Ground state of 5 particles with the Coulomb repulsion 1/r on a spherical cap

5 identical classical particles lie on the part z ≥ 1/2 of the sphere ρ² + z² = 1 (ρ is the distance from the z axis). Each of the 10 pairs adds v = 1/r, with r the straight-line distance. Enclose the lowest energy E₀ over all configurations.

Bounds are rounded outwards (lower ones down, upper ones up). Gaps come from the printed bounds.

The tangent in r² at r = 1.37 gives v ≥ 1.0948 − 0.19446r² (rounded outwards). All points lie in a ball of squared radius 0.75, so Σ_pairs r² ≤ 18.75, and E₀ ≥ 7.301. A regular 5-gon at ρ = 0.86 has the distances 1.011, 1.636. Unrounded, they give v = 0.98913, 0.61132, so E₀ ≤ 8.0023.

The best of 600 numerical descents (point group D5h), with its particles grouped by place on the meridian, and with distances and energies from the unrounded positions:
particles | ρ | z | azimuths φ (°) | nearest r | Σv within
5 | 0.866 | 0.5 | 0 72 144 216 288 | 1.018 | 7.946545
The total, verified and rounded up, gives E₀ ≤ 7.94655.

Let K(x, x′) = Σ_m K_m(s, s′) cos m(φ − φ′), s being the place on the meridian. If each K_m is a positive semidefinite form in a few functions of s, then Σ_ij K, with i = j included, is a sum of squares. Subtracting it and sharing the one-body terms among the pairs gives E₀ ≥ 10 min [v − 2K(x, x′) + W(x) + W(x′)] with W = −K(x, x)/4. With functions adapted to the trial configuration above, a semidefinite program picks K at sampled positions, and the minimum is then bounded rigorously on small cells that cover all positions. Its dual, the relaxed optimum, is a pair distribution that no configuration need have. The table gives its (uncertified) particle count and mean z. Gaps are relative to 5a|v′(a)| = 4.90, with a = 1.02 the median nearest distance.
functions for m = 0, 1, … | relaxed optimum | lower bound | gap | seconds
2 1 | 5 at 0.5 | 7.302 | 13% | 4.5
3 1 1 1 | 5 at 0.5 | 7.94641 | 0.0029% | 4.3

A harmonic costs nothing on a thin ring where its own sum vanishes. On the trial's largest row, the unrounded angles give Σ_ij cos m(φ − φ′) = 0 for m = 1 to 3. Most of the best kernel's gap of 0.00014 is lost in passing from sampled positions to whole cells.

In all, 7.94641 ≤ E₀ ≤ 7.94655, a gap of 0.0029% against the tangent's 13%.